He⁺ in a spherical cavity with a screening cloud: local-energy bounds

In atomic units, H = −½∇² − 2/r + 0.15 − 0.0005r² acts in the 3D continuum region r < 10, with ψ = 0 at r = 10. The terms after the first two are the potential of a uniform cloud of charge −1 that fills the ball. Bound E, the lowest level with ℓ = 3, from both sides. Levels are counted within that sector.

Bounds, including intermediate ones, are rounded outwards (lower ones down, upper ones up). Gaps and shortfalls come from the printed numbers.

The terms 0.15 − 0.0005r² are at least 0.1. Removing the wall at r = 10 lowers every level, to the Coulomb level n = 3 + 1 = 4, so E ≥ −2²/(2·4²) + 0.1 = −0.02500. A share 0.72 of the kinetic energy holds −2/r above its level n = 4, −0.125/0.72. The other 0.28 sees the empty cavity, whose lowest level exceeds 0.2441, so E ≥ 0.28·0.2441 − 0.125/0.72 + 0.1 ≥ −0.005264. The tangent 2/r ≤ 5/r² + 1/5 turns the empty cavity's Bessel order 7/2 into 3/2. That function's first positive zero exceeds 4.493, so E ≥ 4.493²/200 − 1/5 + 0.1 ≥ 0.0009352.

Put r = 10x and write the radial function as r³ f(x). On 0 < x < 1,
  Hf = [−x f″ − 8f′ − (40 − 30x + 10x³)f]/(200x).
The boundary condition is f(1) = 0. If f > 0 inside, E lies between the extremes of the local energy e = Hf/f (Barta). For e to stay finite, f needs f′(0) = −5f(0) (the cusp) and f″(1) = −8f′(1).

For f = a₀ + a₁x + a₂x² + a₃x³ that means 5a₀ + a₁ = 0, a₀ + a₁ + a₂ + a₃ = 0 and 4a₁ + 9a₂ + 15a₃ = 0, so f = 3 − 15x + 20x² − 8x³ = (1 − x)(3 − 12x + 8x²). It has a zero between 0 and 1/2, since f(1/2) = −1/2, and gives no bound.

Degree 8 allows:
  f = (1 − x)(46 − 184x + 376x² − 505x³ + 469x⁴ − 291x⁵ + 108x⁶ − 18x⁷) = 46 − 230x + 560x² − 881x³ + 974x⁴ − 760x⁵ + 399x⁶ − 126x⁷ + 18x⁸,
  f′ = −230 + 1120x − 2643x² + 3896x³ − 3800x⁴ + 2394x⁵ − 882x⁶ + 144x⁷,
  f″ = 1120 − 5286x + 11688x² − 15200x³ + 11970x⁴ − 5292x⁵ + 1008x⁶,
  200x·Hf = 500x − 2870x² + 8724x³ − 17490x⁴ + 22898x⁵ − 17602x⁶ + 5110x⁷ + 3100x⁸ − 3450x⁹ + 1260x¹⁰ − 180x¹¹,
  e = (250 − 1185x + 3177x² − 5568x³ + 5881x⁴ − 2920x⁵ − 365x⁶ + 1185x⁷ − 540x⁸ + 90x⁹)/(4600 − 18400x + 37600x² − 50500x³ + 46900x⁴ − 29100x⁵ + 10800x⁶ − 1800x⁷).
Expand both polynomials in x^j(1 − x)^(9 − j):
j | numerator | denominator | ratio
0 | 250 | 4600 | 0.05435
1 | 1065 | 23000 | 0.04630
2 | 2697 | 56000 | 0.04816
3 | 4491 | 83900 | 0.05353
4 | 4330 | 82700 | 0.05236
5 | 2710 | 55500 | 0.04883
6 | 1240 | 25400 | 0.04882
7 | 397 | 7500 | 0.05293
8 | 61 | 1300 | 0.04692
9 | 5 | 100 | 0.05000
The denominators are positive, so f has no other zero and e is a weighted mean of the ratios. Rows 1 and 0 prove 0.04630 ≤ E ≤ 0.05435. Subdivision sharpens that to 0.04920 ≤ E ≤ 0.05435, with e least near x = 0.95.

Degree 9 does better:
  f = (1 − x)(46 − 184x + 378x² − 523x³ + 530x⁴ − 396x⁵ + 207x⁶ − 67x⁷ + 10x⁸) = 46 − 230x + 562x² − 901x³ + 1053x⁴ − 926x⁵ + 603x⁶ − 274x⁷ + 77x⁸ − 10x⁹,
  f′ = −230 + 1124x − 2703x² + 4212x³ − 4630x⁴ + 3618x⁵ − 1918x⁶ + 616x⁷ − 90x⁸,
  f″ = 1124 − 5406x + 12636x² − 18520x³ + 18090x⁴ − 11508x⁵ + 4312x⁶ − 720x⁷,
  200x·Hf = 464x − 2350x² + 6108x³ − 11290x⁴ + 15976x⁵ − 16038x⁶ + 9280x⁷ − 600x⁸ − 3320x⁹ + 2440x¹⁰ − 770x¹¹ + 100x¹²,
  e = (232 − 943x + 2111x² − 3534x³ + 4454x⁴ − 3565x⁵ + 1075x⁶ + 775x⁷ − 885x⁸ + 335x⁹ − 50x¹⁰)/(4600 − 18400x + 37800x² − 52300x³ + 53000x⁴ − 39600x⁵ + 20700x⁶ − 6700x⁷ + 1000x⁸).
Expand both polynomials in x^j(1 − x)^(10 − j):
j | numerator | denominator | ratio
0 | 232 | 4600 | 0.05043
1 | 1377 | 27600 | 0.04989
2 | 4064 | 79200 | 0.05131
3 | 7246 | 139700 | 0.05187
4 | 8332 | 165700 | 0.05028
5 | 6807 | 137700 | 0.04943
6 | 4042 | 80800 | 0.05002
7 | 1659 | 32800 | 0.05058
8 | 436 | 8800 | 0.04955
9 | 72 | 1400 | 0.05143
10 | 5 | 100 | 0.05000
Rows 5 and 3 prove 0.04943 ≤ E ≤ 0.05187. Subdivision sharpens that to 0.05000 ≤ E ≤ 0.05084, with e least at x = 1.

The next level in the sector is Δ ≈ 0.234 higher. Polynomials fitted to flatten e about a numerical solution's energy, checked exactly, give:
degree | lower | upper | gap/Δ | seconds
5 | −0.02 | 0.15 | 0.73 | 0.008
7 | 0.0461 | 0.0550 | 0.038 | 0.01
9 | 0.05029 | 0.05043 | 6.0e-4 | 0.01
11 | 0.05035787 | 0.05035803 | 6.8e-7 | 0.02

At E ≈ 0.05036 the eigenfunction's series begins 1 − 5x + 12.2x² − 19.6x³ + 23.1x⁴ − 21.1x⁵, and f/46 begins 1 − 5x + 12.2x² − 19.6x³ + 22.9x⁴ − 20.1x⁵. The printed f of degree 9 has ⟨r⟩ ≈ 6.150, against 6.152 for the eigenfunction (both uncertified). Its bounds are 0.0036 Δ apart, while its mean energy is only 6.0e-7 Δ above E (from unrounded values). The comparison bounds fall short of the best upper bound by 0.32 Δ (free atom), 0.24 Δ (shared kinetic energy) and 0.21 Δ (inverse-square tangent).

The sector's lowest level of H + g/r is concave in g, with slope ⟨1/r⟩. Local-energy bounds put it above 0.06761 at g = 0.1, above 0.03289 at g = −0.1 and below 0.05036 at g = 0. The two chords give 0.1725 ≤ ⟨1/r⟩ ≤ 0.1747.